Ground state of a quantum graph with one independent loop and four Dirichlet ends

The wires are BI, CD, EF, FG, GH, HI, EO, GO, HO of length 1; AB, BC, CE, IJ, FO of length 2. On each, the Hamiltonian is −d²/dx². At an end marked O, ψ = 0. At the vertices A to J, ψ is continuous and its outgoing slopes add up to zero. Bound the lowest level λ₁.

Bounds are rounded outwards (lower ones down, upper ones up), and the tabulated energies are rounded up. Gaps come from the printed bounds.

The total length is 19, and cutting AB, CD or IJ would isolate a part from O, so rearrangement onto an interval with one free end gives λ₁ ≥ π²/1444 ≥ 0.00683.

The torsion function w solves −w″ = 1. Its vertex values, named after the vertices, obey Σ(own − neighbour's)/ℓ = Σℓ/2, summed over a vertex's wires, of lengths ℓ:

A − B = 2
−A + 4B − C − 2I = 5
−B + 4C − 2D − E = 5
−2C + 2D = 1
−C + 5E − 2F = 4
−2E + 5F − 2G = 4
−2F + 6G − 2H = 3
−2G + 6H − 2I = 3
−2B − 2H + 5I − J = 4
−I + J = 2

So (A, B, C, D, E, F, G, H, I, J) = (7339, 6423, 5739, 5968, 2307, 1982, 1732, 2527, 5162, 6078)/458.

wire | ℓ | w, with x from the first end | maximum | ∫w | ∫w²
AB | 2 | 7339/458 − x²/2 | 16.024 at A | 30.71 | 472.4
BC | 2 | 6423/458 + 58x/229 − x²/2 | 14.06 at x = 58/229 | 27.22 | 370.9
BI | 1 | 6423/458 − 516x/229 − x²/2 | 14.02 at B | 12.73 | 162.7
CD | 1 | 5739/458 + x − x²/2 | 13.03 at D | 12.86 | 165.5
CE | 2 | 5739/458 − 629x/229 − x²/2 | 12.53 at C | 18.23 | 175.6
EF | 1 | 2307/458 − 48x/229 − x²/2 | 5.037 at E | 4.77 | 22.8
FG | 1 | 991/229 − 21x/458 − x²/2 | 4.328 at F | 4.14 | 17.1
GH | 1 | 866/229 + 512x/229 − x²/2 | 5.517 at H | 4.73 | 22.7
HI | 1 | 2527/458 + 1432x/229 − x²/2 | 11.27 at I | 8.48 | 74.6
IJ | 2 | 2581/229 + 2x − x²/2 | 13.27 at J | 25.21 | 318.4
EO | 1 | 2307/458 − 1039x/229 − x²/2 | 5.037 at E | 2.60 | 8.9
FO | 2 | 991/229 − 533x/458 − x²/2 | 4.328 at F | 4.99 | 15.6
GO | 1 | 866/229 − 1503x/458 − x²/2 | 3.782 at G | 1.97 | 5.1
HO | 1 | 2527/458 − 1149x/229 − x²/2 | 5.517 at H | 2.84 | 10.6

For a positive function, the least value of −w″/w is a lower bound (Barta), so λ₁ ≥ 1/max w ≥ 0.06240. As a trial state, w gives λ₁ ≤ ∫w/∫w² ≈ 161.5/1843, at most 0.08763.

A bound on λ₂ comes from the trace of the Green function. Between vertices it is the inverse R of the conductance matrix, and 229R has the lower triangle

A: 849
B: 391 391
C: 227 227 393
D: 227 227 393 622
E: 63 63 101 101 139
F: 44 44 56 56 68 142
G: 47 47 39 39 31 58 114
H: 97 97 61 61 25 32 55 133
I: 244 244 144 144 44 38 51 115 294
J: 244 244 144 144 44 38 51 115 294 752

Setting ψ = 0 at all vertices lowers no level, and reduces Σ1/λₙ by T = Σℓ(Rᵤᵤ + Rᵤᵥ + Rᵥᵥ)/3 = (3262 + 2022 + 929 + 1408 + 1266 + 349 + 314 + 302 + 542 + 2680 + 139 + 284 + 114 + 133)/687 = 13744/687. It leaves the lowest levels π²/4 and π²/4. So 1/λ₁ ≤ T + 4/π², or λ₁ ≥ 0.04899, and 1/λ₂ ≤ T + 8/π² − 1/0.08763, or λ₂ ≥ 0.106.

With more digits, the energy of w is 161.499/1843.02 ≈ 0.087627, and its variance is 19/1843.02 − 0.087627² ≈ 0.002631. Temple's bound is 0.087627 − 0.002631/(0.106 − 0.087627), which leaves nothing. Each further step solves −v″ = w and replaces w by v. The table gives its energy and variance, and Temple's bound both with λ₂ ≥ 0.106 and with λ₂ ≥ 0.315, which an exact count of levels proves.

step | upper | variance | lower, with 0.106 | with 0.315 | smaller gap/upper | time so far
1 | 0.08763 | 0.002631 | no bound | 0.07605 | 13% | <1 ms
2 | 0.084141 | 3.66×10⁻⁵ | 0.08246 | 0.08398 | 0.19% | 3 ms
3 | 0.08406024 | 9.96×10⁻⁷ | 0.0840148 | 0.0840559 | 0.0052% | 5 ms
4 | 0.084057564 | 3.764×10⁻⁸ | 0.08405584 | 0.08405740 | 0.00020% | 7 ms